Bounds on the spread of a 8a′ hole in cis-HCSH

HCSH is a chain H–C–S–H′ with dihedral angle τ (0° is cis), with z pointing from C to S and H in the yz plane on the +y side. It has C–H = 1.11 Å, C–S = 1.64 Å, S–H′ = 1.40 Å, ∠HCS = 112°, ∠H′SC = 111° and τ = 0°. Ĥ is the Coulomb Hamiltonian of 8 electrons (16 more are frozen) in 8 orbitals: 8a′² 9a′² 2a″² 10a′² of Hartree–Fock (RHF) in cc-pVDZ, and the 4 virtual combinations closest to the STO-3G space. Its rounded integrals define a finite-basis problem, not the continuum one. Energies are in eV, with totals counted from E(RHF) = −436.456 Eh. The Fock levels are 8a′ −17.14 (34% on S), 9a′ −13.03 (70% on S), 2a″ −11.93 (83% on S), 10a′ −10.18 (79% on C), 3a″ 4.98 (83% on C), 11a′ 9.34, 12a′ 13.90 (50% on C) and 13a′ 17.00. Percentages are uncertified weights of orbitals on atoms and, below, of vectors in excitations i → a of the RHF determinant (only the largest are listed).

ψ is the lowest of 924 ¹A′ states (in Cs). An electron is suddenly removed from 8a′. Bound the probability F(t) that the ion is left less than t above ψ, from k Lanczos steps on the normalized hole state. Their diagonal and off-diagonal elements a_k and b_k are fixed by its first 2k energy moments (ψ comes from an untimed, verified diagonalization). Bounds are rounded outwards. Widths are taken from the printed bounds; other table entries, intermediate steps and diagnostics use unrounded values.

The 8a′ spin orbital has occupation 0.9900, and its hole spreads over 1204 ²A′ states with mean a₁ = 17.431, against Koopmans' 17.14. The variance, b₁² = 2.650², is 17% 2a″ 10a′ → 3a″, 15% 9a′ 10a′ → 12a′ and 14% 9a′ 2a″ → 3a″. By Cantelli, F(13) ≤ 2.650²/(2.650² + 4.431²) ≈ 0.264 and F(25) ≥ 7.569²/(2.650² + 7.569²) ≈ 0.890.

With a₂ = 29.593 and b₂ = 9.984, the orthonormal polynomials at t = 19 are p₁ = 1.569/2.650 = 0.5921 and p₂ = (−10.593×0.5921 − 2.650)/9.984 = −0.8936. So a line at 19 can hold at most 1/(1 + 0.5921² + 0.8936²) ≈ 0.466. It does so when the Lanczos matrix is extended to 3×3 with the diagonal element 19 − 9.984×0.5921/(−0.8936) ≈ 25.6, which gives the rounded weights 0.5246 at 15.6, 0.4654 at 19 and 0.0100 at 38. By the Chebyshev–Markov–Stieltjes inequalities, its weight below t, without and with that line, encloses the true one: F(19) is in [0.524, 0.991]. No gap is needed.

The chain goes on with (a, b) = (37.7, 17.7), (41.4, 21.7), …, and 32 steps take 50 ms. The table bounds F(t), and its last row the most that any cell of a fine partition of the energy axis can hold:
t | k = 1 | k = 2 | k = 4 | k = 8 | k = 16 | k = 32
13 | [0, 0.264] | [0, 0.099] | [0, 0.055] | [0, 0.033] | [0.003, 0.009] | [0.005, 0.007]
15 | [0, 0.544] | [0, 0.334] | [0, 0.266] | [0.002, 0.141] | [0.003, 0.074] | [0.010, 0.033]
16 | [0, 0.775] | [0, 0.662] | [0, 0.630] | [0.003, 0.445] | [0.005, 0.319] | [0.021, 0.100]
17 | [0, 0.975] | [0, 0.972] | [0.019, 0.951] | [0.038, 0.939] | [0.121, 0.909] | [0.395, 0.829]
18 | [0.043, 1] | [0.224, 0.988] | [0.319, 0.978] | [0.527, 0.958] | [0.673, 0.933] | [0.777, 0.911]
19 | [0.259, 1] | [0.524, 0.991] | [0.588, 0.984] | [0.745, 0.966] | [0.812, 0.948] | [0.879, 0.919]
21 | [0.644, 1] | [0.786, 0.994] | [0.809, 0.990] | [0.868, 0.979] | [0.891, 0.971] | [0.909, 0.962]
25 | [0.890, 1] | [0.912, 0.999] | [0.927, 0.996] | [0.941, 0.992] | [0.957, 0.986] | [0.965, 0.980]
any one line | ≤ 1 | ≤ 0.98 | ≤ 0.94 | ≤ 0.92 | ≤ 0.85 | ≤ 0.70

Diagonalization (uncertified) finds the main lines 0.59 at 16.52 (55% 8a′ hole), 0.28 at 17.44 (49% 2a″ 10a′ → 3a″), 0.030 at 19.54 (25% 10a′² → 11a′) and 0.033 at 21.29 (29% 9a′ 10a′² → 3a″²). The widest interval left, at t = 17, is 0.44 eV from the line at 17.44. By k = 32, at least 30% of the 8a′ hole is provably outside its strongest line.

For each hole, the same bounds on F at a window's two ends bound the weight in it:
hole | occupation | a₁ | b₁ | k | heaviest Ritz line | window | weight in it
8a′ | 0.990 | 17.43 | 2.65 | 32 | 0.619 at 16.54 | 15 to 19 | [0.846, 0.909]
9a′ | 0.991 | 13.42 | 3.48 | 32 | 0.927 at 12.74 | 11 to 15 | [0.946, 0.949]
2a″ | 0.982 | 12.41 | 3.02 | 32 | 0.936 at 11.83 | 10 to 14 | [0.959, 0.961]
10a′ | 0.982 | 10.23 | 4.79 | 32 | 0.892 at 8.89 | 7 to 11 | [0.891, 0.892]